A Delsarte–Yudin test of the axes through an eigenspace embedding of the Johnson graph J(9, 3) as a ground state of exp(−4r²) on ℝP²⁶

N = 84 undirected axes in ℝ²⁷ act as classical particles. Two at an angle θ have the distance r = sin θ. The energy E sums exp(−4r²) over all 3486 pairs, and E₀ is its minimum. The candidate is the axes through the vertices of the Johnson graph J(9, 3), which is distance-regular with intersection array {18, 10, 4; 1, 4, 9}, projected on the eigenspace 2 of its adjacency matrix and normalized.

Bounds are rounded outwards (lower ones down, upper ones up). Unlike other decimals, differences from a bound (also as percentages) use its printed value.

A vertex has 18, 45, 20 others at graph distances 1, 2, 3. The eigenvalue equation for the inner products t_i at distance i reads 18t₁ = 2, 1 + 7t₁ + 10t₂ = 2t₁, 4t₁ + 10t₂ + 4t₃ = 2t₂, so they are 1/9, −7/45, 1/5. Their squares sum to 28/9 over all vertices, which confirms the dimension 84/(28/9) = 27. For axes these inner products are squared.

With t = cos²θ, a pair has f(t) = exp(4t − 4). The zonal polynomials of ℝP²⁶ are P₁ = (27t − 1)/26, P₂ = (899t² − 174t + 3)/728, P₃ = (2387t³ − 1023t² + 93t − 1)/1456, P₄ = (15873t⁴ − 11396t³ + 2310t² − 132t + 1)/6656, P₅ = (848003t⁵ − 887445t⁴ + 303030t³ − 38850t² + 1575t − 9)/226304, … Decimals are calculated from unrounded values, and then rounded.
t | partners n | f | P₁ | P₂ | P₃ | P₄ | P₅
1/81 | 18 | 0.01924282 | −1/39 | 811/597051 | −109/48361131 | −4.4865×10⁻⁵ | 2.2416×10⁻⁵
49/2025 | 45 | 0.02017704 | −1/75 | −0.00093954 | 0.00047061 | −0.00014987 | 4.5778×10⁻⁵
1/25 | 20 | 0.0214936 | 1/325 | −197/56875 | 1207/1421875 | −971/5078125 | 3.9986×10⁻⁵
So E/N = ½ Σ n f = 0.8421048. The candidate's structure factors S_k = 1 + Σ n P_k are S₁ = 0, S₂ = 0.91290, S₃ = 1.0381, S₄ = 0.98862, S₅ = 1.0033, so it's a 1-design. Any configuration's S_k are sums of squares, and for h = Σ c_k P_k,
2E/N = 84c₀ − h(1) + Σ n (f − h) + Σ_(k≥1) c_k S_k.
A bound needs h ≤ f and c₁, c₂, … ≥ 0.

Interpolating f at its own 1/81, 1/81, 49/2025, 49/2025, 1/25, 1/25 gives Newton coefficients 0.01924282, 0.07697128, 0.1564043, 0.210192, 0.2138953, 0.1731122, and h = 0.02174252 + 0.1089249 P₁ + 0.2207285 P₂ + 0.2458891 P₃ + 0.1574505 P₄ + 0.04619792 P₅. It proves E₀/N ≥ 0.5127, and misses the candidate by (c₂S₂ + c₃S₃ + c₄S₄ + c₅S₅)/2 ≈ 0.329.

With S₁ = 0 the 83 partners have the mean t = 19/747, so Jensen's inequality suggests a tangent nearby. At t = 1/39, f = 0.02029388 and f′ = 0.08117552, so the tangent is h = 0.02121896 + 0.07816902 P₁. The slack f − h = (t − 1/39)² f⁽²⁾(ξ)/2 is nonnegative, like every derivative of f. Hence E₀/N ≥ (84c₀ − h(1))/2 ≈ (84 × 0.02121896 − 0.09938798)/2, and
0.841502 ≤ E₀/N ≤ 0.842105.

These bounds differ by 0.000603, which is 1.0% of the 0.0602 saved over random positions. Of the slack, 42.1% comes from t = 1/81, 1.3% from t = 49/2025 and 56.6% from t = 1/25. The best of 26 numerical descents stops 3.4×10⁻⁶ per particle above the candidate, so its optimality is left open here.